Is the CCSD density matrix that of any state? H₃SiSiH₂⁻ with Si2–H4 and Si2–H5 at 2.6 Å, (8e, 8o)

The model geometry is Cs, with these bond lengths in Å: Si1–Si2 2.37; Si1–H1, Si1–H2 1.54; Si2–H3 1.52; Si2–H4, Si2–H5 1.52. Angles: H3–Si2–Si1 122°, H4–Si2–Si1 114°, H1–Si1–Si2 91°. Dihedrals: H3–Si2–Si1–H1 −47°, H4–Si2–Si1–H1 75°, H5–Si2–Si1–H1 −169°. From there Si2–H4 and Si2–H5 are set to 2.6 Å, the pieces moving rigidly. H is the Coulomb Hamiltonian of 8 electrons in the 8 natural orbitals of a ¹A′ CASSCF/cc-pVDZ solution, with 13 inner orbitals (10 a′, 3 a″) kept full. This finite model is defined by its integrals in double precision, and its lower bounds say nothing about the continuum.

Orbitals (Cs labels; main atomic weights):
1 (a′): σ(Si1–Si2, Si2–H3); Si2 3s 59%, Si1 3p 23%
2 (a′): σ(Si1–Si2, Si2–H3); H3 1s 43%, Si2 3p 42%
3 (a′): σ(Si2–H4, Si2–H5); H4/H5 1s 55%, Si2 3p 32%
4 (a″): σ(Si2–H4, Si2–H5); H4/H5 1s 66%, Si2 3p 32%
5 (a′): σ*(Si2–H4, Si2–H5); H4/H5 1s 44%, Si2 3p 34%
6 (a″): σ*(Si2–H4, Si2–H5); Si2 3p 62%, H4/H5 1s 34%
7 (a′): σ*(Si2–H3); H3 1s 36%, Si2 3p 34%
8 (a′): σ*(Si1–Si2); Si1 3p 40%, Si2 3p 34%, non-valence 10%

The determinant Φ with occupations |22220000⟩ lies at −580.5255 hartree. E is H's lowest singlet eigenvalue, in millihartree (mEh) from there, and −E will be called the correlation energy. Which positivity conditions do the CCSD moments break, and does that take the CCSD energy below E?

Energy bounds are rounded outwards (lower ones down, upper ones up), and the Hartree–Fock, MP2, CCSD and CCSD(T) energies towards E. The bounds' gaps, and the percentages that follow, come from the printed numbers.

⟨H⟩ is linear in the one- and two-electron density matrices (the moments), so its minimum under conditions that every state obeys is a lower bound, here certified in interval arithmetic. The minimizing moments are called the optimum. With annihilators a, occupations n = a†a and their total N, ⟨B†B⟩ ≥ 0 for any linear combination B of monomials aa (D), a†a† (Q) or a†a (G). For aaa (T1) or a†aa (T2), the three-electron terms cancel in ⟨B†B + BB†⟩ ≥ 0. The moments are spin-invariant, and obey the sum rules ⟨X(N − 8)⟩ = ⟨XS_z⟩ = 0 for X = 1 or a†a.

Full CI (924 ¹A′ functions) gives a state Ψ with the leading weights |22220000⟩ 0.819, |22111100⟩ 0.071, |22022000⟩ 0.030, |22202000⟩ 0.025, |22200200⟩ 0.020, |22020200⟩ 0.0061. Ψ proves E ≤ −110.429 and is numerically exact, so a lower bound's gap to that is its own slack. MP2, CCSD (iterated from the CISD amplitudes) and CCSD(T) are floating-point values for the same H, on the restricted Hartree–Fock solution that Φ relaxes to. Its HOMO–LUMO gap is 0.39 hartree. In mEh from Φ, it lies at −1.421, MP2 at −63.837, CCSD at −109.035 and CCSD(T) at −110.066.

The CCSD moments are symmetrized matrix elements between its left (Λ) and right states. They obey the sum rules and give its energy, but since the two states differ, squares need not be positive. Like the optima, they are uncertified. In this selection, n with no arrow counts both spins, and S is an orbital's spin.
rounded mean of | Ψ | CCSD | DQG+T1+T2 | DQG
n₁ | 1.985 | 1.986 | 1.984 | 1.970
n₂ | 1.974 | 1.975 | 1.974 | 1.969
n₃ | 1.838 | 1.837 | 1.837 | 1.828
n₄ | 1.821 | 1.830 | 1.821 | 1.818
n₅ | 0.203 | 0.195 | 0.204 | 0.213
n₆ | 0.142 | 0.141 | 0.143 | 0.149
n₇ | 0.023 | 0.022 | 0.023 | 0.030
n₈ | 0.015 | 0.014 | 0.015 | 0.023
a†₅↑a†₅↓a₃↓a₃↑ | −0.170 | −0.172 | −0.171 | −0.191
a†₅↑a†₅↓a₄↓a₄↑ | −0.151 | −0.143 | −0.150 | −0.141
a†₆↑a†₆↓a₄↓a₄↑ | −0.143 | −0.143 | −0.144 | −0.163
S₃·S₄ | −0.055 | −0.059 | −0.055 | −0.057
S₅·S₆ | −0.055 | −0.058 | −0.055 | −0.054

An eigenvalue is the least value of a condition's mean square over B with coefficients of norm 1. For the CCSD moments:
condition | eigenvalue | its operator B
D | −0.00093 | 0.97 a₆↓a₆↑ + 0.14 a₄↓a₄↑ − 0.13 a₅↓a₅↑ + …
Q | −0.00059 | 0.96 a†₃↑a†₃↓ − 0.18 a†₄↑a†₄↓ + 0.16 a†₅↑a†₅↓ + …
G | −0.0010 | 0.68 a†₃↑a₆↑ + 0.68 a†₃↓a₆↓ + 0.12 a†₅↑a₄↑ + 0.12 a†₅↓a₄↓ + 0.12 a†₄↑a₅↑ + …
T1 | −0.00005 | 0.34 a₈↑a₃↓a₂↑ − 0.31 a₅↑a₃↓a₃↑ − 0.30 a₈↑a₁↓a₁↑ + 0.28 a₈↑a₃↓a₁↑ + 0.28 a₈↑a₃↓a₃↑ + …
T2 | −0.0028 | 0.44 n₆↓a₅↑ + 0.31 n₅↓a₅↑ + 0.26 a†₄↑a₆↑a₃↑ + 0.26 n₆↑a₅↑ + 0.26 a†₄↓a₆↑a₃↓ + …

CCSD violates D, for example on orbitals 4 [σ(Si2–H4, Si2–H5)] and 5, 6 [σ*(Si2–H4, Si2–H5)]. Take B₁ = a₄↓a₄↑, B₂ = a₅↓a₅↑ and B₃ = a₆↓a₆↑.
rounded mean of | Ψ | CCSD
B₁†B₁ = n₄↑n₄↓ | 0.8732 | 0.8755
B₂†B₂ = n₅↑n₅↓ | 0.0626 | 0.0567
B₃†B₃ = n₆↑n₆↓ | 0.0337 | 0.0306
B₁†B₂ = a†₄↑a†₄↓a₅↓a₅↑ | −0.1513 | −0.1430
B₁†B₃ = a†₄↑a†₄↓a₆↓a₆↑ | −0.1430 | −0.1429
B₂†B₃ = a†₅↑a†₅↓a₆↓a₆↑ | 0.0366 | 0.0395
For B = B₁ − 5B₂ + 11B₃, the last column gives ⟨B†B⟩ = 0.8755 + 25×0.0567 + 121×0.0306 + 10×0.1430 − 22×0.1429 − 110×0.0395 = −0.0632, against 0.8569 in Ψ.

CCSD violates Q, for example on orbitals 3 [σ(Si2–H4, Si2–H5)] and 5, 6 [σ*(Si2–H4, Si2–H5)]. Take B₁ = a†₆↑a†₆↓, B₂ = a†₅↑a†₅↓ and B₃ = a†₃↑a†₃↓.
rounded mean of | Ψ | CCSD
B₁†B₁ = (1−n₆↑)(1−n₆↓) = 1 − n₆↑ − n₆↓ + n₆↑n₆↓ | 0.89163 | 0.89008
B₂†B₂ = (1−n₅↑)(1−n₅↓) = 1 − n₅↑ − n₅↓ + n₅↑n₅↓ | 0.85992 | 0.86166
B₃†B₃ = (1−n₃↑)(1−n₃↓) = 1 − n₃↑ − n₃↓ + n₃↑n₃↓ | 0.04319 | 0.04124
B₁†B₂ = a₆↓a₆↑a†₅↑a†₅↓ = a†₅↑a†₅↓a₆↓a₆↑ | 0.03663 | 0.03949
B₁†B₃ = a₆↓a₆↑a†₃↑a†₃↓ = a†₃↑a†₃↓a₆↓a₆↑ | −0.08466 | −0.08879
B₂†B₃ = a₅↓a₅↑a†₃↑a†₃↓ = a†₃↑a†₃↓a₅↓a₅↑ | −0.16986 | −0.17173
For B = B₁ + 2B₂ + 10B₃, the last column gives ⟨B†B⟩ = 0.89008 + 4×0.86166 + 100×0.04124 + 4×0.03949 − 20×0.08879 − 40×0.17173 = −0.02632, against 0.30923 in Ψ.

CCSD violates G, for example on orbitals 3, 4 [σ(Si2–H4, Si2–H5)] and 5, 6 [σ*(Si2–H4, Si2–H5)]. Take B₁ = a†₆↓a₃↓, B₂ = a†₅↓a₄↓ and B₃ = a†₃↑a₆↑.
rounded mean of | Ψ | CCSD
B₁†B₁ = n₃↓(1−n₆↓) = n₃↓ − n₃↓n₆↓ | 0.8790 | 0.8764
B₂†B₂ = n₄↓(1−n₅↓) = n₄↓ − n₄↓n₅↓ | 0.8595 | 0.8609
B₃†B₃ = (1−n₃↑)n₆↑ = n₆↑ − n₃↑n₆↑ | 0.0312 | 0.0281
B₁†B₂ = a†₃↓a₆↓a†₅↓a₄↓ = −a†₃↓a†₅↓a₆↓a₄↓ | 0.0322 | 0.0343
B₁†B₃ = a†₃↓a₆↓a†₃↑a₆↑ = a†₃↑a†₃↓a₆↓a₆↑ | −0.0847 | −0.0888
B₂†B₃ = a†₄↓a₅↓a†₃↑a₆↑ = −a†₃↑a†₄↓a₆↑a₅↓ | −0.1337 | −0.1346
For B = B₁ + 2B₂ + 12B₃, the last column gives ⟨B†B⟩ = 0.8764 + 4×0.8609 + 144×0.0281 + 4×0.0343 − 24×0.0888 − 48×0.1346 = −0.0884, against 0.4882 in Ψ.

The lower bounds L are:
conditions | L | gap over −E | seconds
DQ | −269.767 | 144% | 0.2
DQG | −122.875 | 11% | 0.3
DQG+T1 | −114.027 | 3.3% | 0.7
DQG+T1+T2 | −110.692 | 0.24% | 4.0
Each comes with an identity ⟨H⟩ − L = a sum of squares, which holds for any moments that obey the sum rules. Split by condition, the certificates found give, in mEh:
certificate | moments | D | Q | G | T1 | T2 | rounding | ⟨H⟩ − L
DQ | Ψ | 65.701 | 93.636 | – | – | – | 0.001 | 159.338
DQ | CCSD | 66.415 | 94.317 | – | – | – | 0.000 | 160.732
DQG | Ψ | 1.738 | 2.657 | 8.050 | – | – | 0.001 | 12.446
DQG | CCSD | 1.724 | 2.715 | 9.400 | – | – | 0.001 | 13.840
DQG+T1 | Ψ | 0.296 | 0.173 | 1.025 | 2.103 | – | 0.001 | 3.598
DQG+T1 | CCSD | 0.309 | 0.331 | 1.951 | 2.401 | – | 0.000 | 4.992
DQG+T1+T2 | Ψ | 0.004 | 0.016 | 0.050 | 0.018 | 0.173 | 0.002 | 0.263
DQG+T1+T2 | CCSD | 0.030 | 0.133 | 0.211 | 0.040 | 1.243 | 0.000 | 1.657

CCSD is at least 1.394 mEh above E (about 1.3% of −E), although no state has its moments. CCSD(T) is at least 0.363 mEh above E (about 0.33% of −E). MP2 is at least 46.592 mEh above E (about 42% of −E).